Building a superpotential for an attractive power law in two dimensions, one function at a time

In the continuum in two dimensions, H = −∇² + V(r) (ħ = 1, mass ½), with V(r) = −1/r^(4/3). Bound the lowest level E with m = 0 and with |m| = 1 by factorizing H. Errors are relative to the binding energy.

Bounds are rounded outwards (lower ones down, upper ones up); bounds on L may have an extra margin. Errors come from the printed numbers, unless stated otherwise.

For m = 0 and any φ(r), let A = d/dr − 1/(2r) + φ. On reduced radial functions H = A†A + L, where L = V + φ′ + φ/r − φ², so E ≥ inf L (Barta), as A†A ≥ 0. If the solution of Au = 0 has a finite norm and energy, it gives the upper bound ⟨L⟩. Maximizing inf L is a convex problem. Of 29 candidate terms, each step adds the one that does best and can be rounded and proved in interval arithmetic, with near ties going to the shorter formula. A few of the others, picked by rank, are compared with it, using unrounded and uncertified optima. The tables give each step's bounds, L at a few radii, and the time to round and prove the lower bound. Errors are measured from the middle of the node count's interval.

1. Alone, 1/r^(1/3) leaves an error of 91%. With φ = 2/r^(1/3), L = 1/(3r^(4/3)) − 4/r^(2/3) ≥ −12.01, tightest at r ≈ 0.068. Here u = √r exp(−3r^(2/3)).
2. Adding r/√(0.04 + r²) removes 84% of the error. That gain would be 96% as large with r e^(−2r), 73% with e^(−10r) and 4.2% with 1/r^(2/3). With φ = 1.73/r^(1/3) + 0.95r/√(0.04 + r²), L = 23/(150r^(4/3)) − 2.9929/r^(2/3) + 1.9/√(0.04 + r²) − 3.287r^(2/3)/√(0.04 + r²) − 0.9025r²/(0.04 + r²) − 0.95r²/(0.04 + r²)^(3/2) ≥ −7.21, tightest at r ≈ 0.039 and 0.34. Here u = √r exp(−2.595r^(2/3) − 0.95√(0.04 + r²)).
3. Adding 1/(1 + r) removes 46% of the error. That gain would be 126% as large with a constant (which couldn't be rounded and proved), 51% with 1/r and 9.4% with 1/r^(2/3). With φ = 1.5/r^(1/3) + 0.7r/√(0.04 + r²) + 0.502/(1 + r), L = −2.25/r^(2/3) + 1.4/√(0.04 + r²) − 2.1r^(2/3)/√(0.04 + r²) + 0.502/(r(1 + r)) − 1.506/(r^(1/3) (1 + r)) − 0.49r²/(0.04 + r²) − 0.7028r/((1 + r)√(0.04 + r²)) − 0.754004/(1 + r)² − 0.7r²/(0.04 + r²)^(3/2) ≥ −6.78, tightest at r ≈ 0.034 and 0.28.

A validated node count gives −6.2828 < E < −6.2827.
step | lower | error | upper | error | L(0.01) | L(0.098) | L(0.26) | L(0.55) | L(1) | time
1 | −12.01 | 91% | −5.99 | 4.7% | 68.54 | −11.44 | −7.81 | −5.22 | −3.67 | 10 ms
2 | −7.21 | 15% | −6.248 | 0.55% | 15.40 | −6.29 | −7.10 | −6.87 | −5.96 | 30 ms
3 | −6.78 | 7.9% | −6.264 | 0.30% | 0.03 | −6.22 | −6.77 | −6.19 | −5.10 | 60 ms

Refitting without one term multiplies the final unrounded error by ∞ (1/r^(1/3)), 5.2 (r/√(0.04 + r²)) and 1.9 (1/(1 + r)).

For |m| = 1, L = V + φ′ + 3φ/r − φ².

1. Alone, 1/r^(1/3) leaves an error of 23%. Using 1/√r instead would make it 2.6 times as large, and using 1/r^(2/3) instead would make it 4.8 times as large. With φ = 0.5/r^(1/3), L = 1/(3r^(4/3)) − 0.25/r^(2/3) ≥ −0.0469, tightest at r ≈ 4.4. Here u = r^(3/2) exp(−0.75r^(2/3)).
2. Adding r/√(25 + r²) removes 88% of the error. That gain would be 99.7% as large with r e^(−0.05r). With φ = 0.41/r^(1/3) + 0.065r/√(25 + r²), L = 7/(75r^(4/3)) − 0.1681/r^(2/3) + 0.26/√(25 + r²) − 0.0533r^(2/3)/√(25 + r²) − 0.004225r²/(25 + r²) − 0.065r²/(25 + r²)^(3/2) ≥ −0.0393, tightest at r ≈ 7.5. Here u = r^(3/2) exp(−0.615r^(2/3) − 0.065√(25 + r²)).
3. Adding r/√(400 + r²) removes 64% of the error. That gain would be 90% as large with r e^(−0.01r²). With φ = 0.42/r^(1/3) + 0.041r/√(25 + r²) + 0.0484r/√(400 + r²), φ′ = −0.14/r^(4/3) + 1.025/(25 + r²)^(3/2) + 19.36/(400 + r²)^(3/2) and L ≥ −0.03862, tightest at r ≈ 2.6 and 9.3.

A validated node count gives −0.03823596 < E < −0.03823595.
step | lower | error | upper | error | L(1) | L(3.6) | L(6.9) | L(12) | L(20) | time
1 | −0.0469 | 23% | −0.03749 | 2.0% | 0.0833 | −0.0460 | −0.0436 | −0.0356 | −0.0278 | 8 ms
2 | −0.0393 | 2.8% | −0.038208 | 0.073% | −0.0349 | −0.0378 | −0.0392 | −0.0380 | −0.0345 | 30 ms
3 | −0.03862 | 1.0% | −0.0382289 | 0.018% | −0.02378 | −0.03844 | −0.03855 | −0.03857 | −0.03803 | 80 ms

At step 3 the dual optimum (uncertified), the lowest-energy distribution that these terms can't rule out, puts probabilities 0.295 and 0.705 at r ≈ 2.62 and 9.49. Its ⟨r⟩ ≈ 7.46 and ⟨V⟩ ≈ −0.117 compare with the true 7.69 and −0.115.

These factorizations alone put the excitation energy between 6.22 and 6.75.